Grand potential of free fermions on the stacked trellis lattice at T = 1

The infinite stacked trellis lattice has sites A and B in each cell (r₁,r₂,r₃). The bonds are A–A(1,0,0), A–A(0,0,1), A–B, A–B(−1,0,0), A–B(0,−1,0), B–B(1,0,0), B–B(0,0,1) and their translates, where a bare letter means cell 0. Spinless fermions hop with the one-particle matrix h, whose elements are −1 on every bond, with site energies 1 measured from the chemical potential. With Boltzmann's constant 1, bound W = 1/2 − T ln 2 − Ω, where Ω is the grand potential per site.

Bounds are rounded outwards (lower ones down, upper ones up), and the gaps between them come from the printed numbers.

Over h's eigenvalues ε, Ω = ⟨ε⟩/2 − T⟨ln 2cosh(ε/2T)⟩. So W is the mean of g(x) = ln cosh((1/2)√x) over the spectrum of x = h². As a sum of T ln(1 + x/ν²) over Matsubara frequencies ν, g has derivatives of alternating sign. The largest absolute row sum of h is 8, so x ≤ 64.

Summing the squares in a row of hᵏ gives the diagonal of h²ᵏ.
h²: 8×1² = 8; h⁴: 8² + 17×2² + 10×1² = 142; h⁶: 2×21² + 20² + 2×18² + 16² + 2×14² + 10×6² + 2×4² + 36×3² + 3×2² + 8×1² = 3314; h⁸: 142² + 2×68² + 6×60² + 56² + 4×52² + 4×44² + 2×40² + 2×32² + 2×29² + 4×26² + 4×16² + 26×12² + 6×8² + 20×6² + 42×4² + 4×2² + 8×1² = 88910.

For k = 0, 1, …, the moments mₖ = ⟨xᵏ⟩ begin 1, 8, 142, 3314, 88910, 2587408, 79296286, 2517445806. The means of (64 − x)xᵏ begin 56, 370, 5774, 123186, 3102832, 86297826.

A Gauss, Radau or Lobatto rule replaces the spectrum by a few weighted nodes with the same moments up to order K, fixing none, one or both ends of x's range as nodes. The others are the roots of a polynomial that is orthogonal under the weight which vanishes at those ends. The rule integrates a Hermite interpolant of g, whose remainder has one sign, so rules with a node at 0 give lower bounds and the others upper bounds.
K = 1: Lobatto gives (7/8) g(0) + (1/8) g(64), so W ≥ 0.413.
   Gauss gives g(8), so W ≤ 0.779.
K = 2: Radau gives (39/71) g(0) + (32/71) g(71/4), so W ≥ 0.643.
   Radau gives 0.9757 g(185/28) + (39/1607) g(64) ≈ 0.650 + 0.080, so W ≤ 0.730.
K = 3: Lobatto gives 0.5045 g(0) + 0.48993 g(2887/185) + 0.0055393 g(64) ≈ 0 + 0.637 + 0.018, so W ≥ 0.655.
   Gauss, from the roots of 13x² − 363x + 1058, gives 0.77974 g(3.3060) + 0.22026 g(24.617) ≈ 0.286 + 0.395, so W ≤ 0.681.
K = 4: Radau, from the roots of 1587x² − 60173x + 410656, gives 0.3765 g(0) + 0.5021 g(8.926) + 0.1213615 g(28.99039) ≈ 0 + 0.42671 + 0.24316, so W ≥ 0.6698.
   Radau, from the roots of 46611x² − 1190509x + 3059936, gives 0.74439 g(2.8994) + 0.254292 g(22.6420) + 0.001313 g(64) ≈ 0.24237 + 0.43092 + 0.00434, so W ≤ 0.6777.
K = 5: Lobatto, from the roots of x² − 35.68472x + 223.9394, gives 0.3566 g(0) + 0.50127 g(8.1259) + 0.1418 g(27.56) + 0.0002938 g(64) ≈ 0 + 0.39518 + 0.27466 + 0.00097, so W ≥ 0.6708.
   Gauss, from the roots of 154626x³ − 7302279x² + 80205263x − 117149050, gives 0.598139 g(1.7202) + 0.324505 g(13.9631) + 0.0773559 g(31.542) ≈ 0.12033 + 0.38901 + 0.16389, so W ≤ 0.6733.

Gaps are relative to the last row's midpoint, W ≈ 0.672, and some odd K are skipped.
K | W ≥ | W ≤ | gap/W
6 | 0.67213 | 0.67293 | 0.12%
7 | 0.67223 | 0.67250 | 0.040%
8 | 0.672370 | 0.672461 | 0.014%
10 | 0.672396 | 0.672407 | 0.0016%
12 | 0.6723996 | 0.6724010 | 0.00021%
13 | 0.67239977 | 0.67240024 | 7.0×10⁻⁵%
These rules and 14 exact moments took 0.2 s. The high-temperature series begins 1 − 71/96 + 1657/1440 − 151147/64512 ≈ −0.9318, with growing terms from the second on. At K = 8, knowing only x ≤ 128 gives W ≤ 0.672477, and having no ceiling W ≤ 0.672494, which multiply the gap by 1.2 and 1.4.

Now reverse the hopping's sign on the bonds A–B and B–B(1,0,0) and their translates.
At A, h²: 8×1² = 8; h⁴: 8² + 2×3² + 15×2² + 8×1² = 150; h⁶: 24² + 2×21² + 2×18² + 3×16² + 4×9² + 6×6² + 6×4² + 24×3² + 5×2² + 16×1² = 3762; h⁸: 150² + 4×84² + 4×60² + 3×56² + 6×52² + 2×40² + 4×34² + 2×33² + 4×18² + 12×16² + 6×12² + 19×8² + 14×6² + 48×4² + 6×2² + 8×1² = 108510.
At B, h²: 8×1² = 8; h⁴: 8² + 15×2² + 10×1² = 134; h⁶: 2×21² + 20² + 3×16² + 2×12² + 6×6² + 28×3² + 11×2² + 16×1² = 2866; h⁸: 134² + 2×68² + 3×56² + 6×52² + 2×40² + 4×36² + 4×26² + 2×25² + 2×20² + 6×12² + 27×8² + 16×6² + 48×4² + 8×2² + 8×1² = 69950.
The moments become 1, 8, 142, 3314, 89230, 2632688, …, first differing at m₄. With the same K for both models, it takes K = 9 to prove that this lowers Ω, by W ≥ 0.672442 against the old bound, W ≤ 0.672411.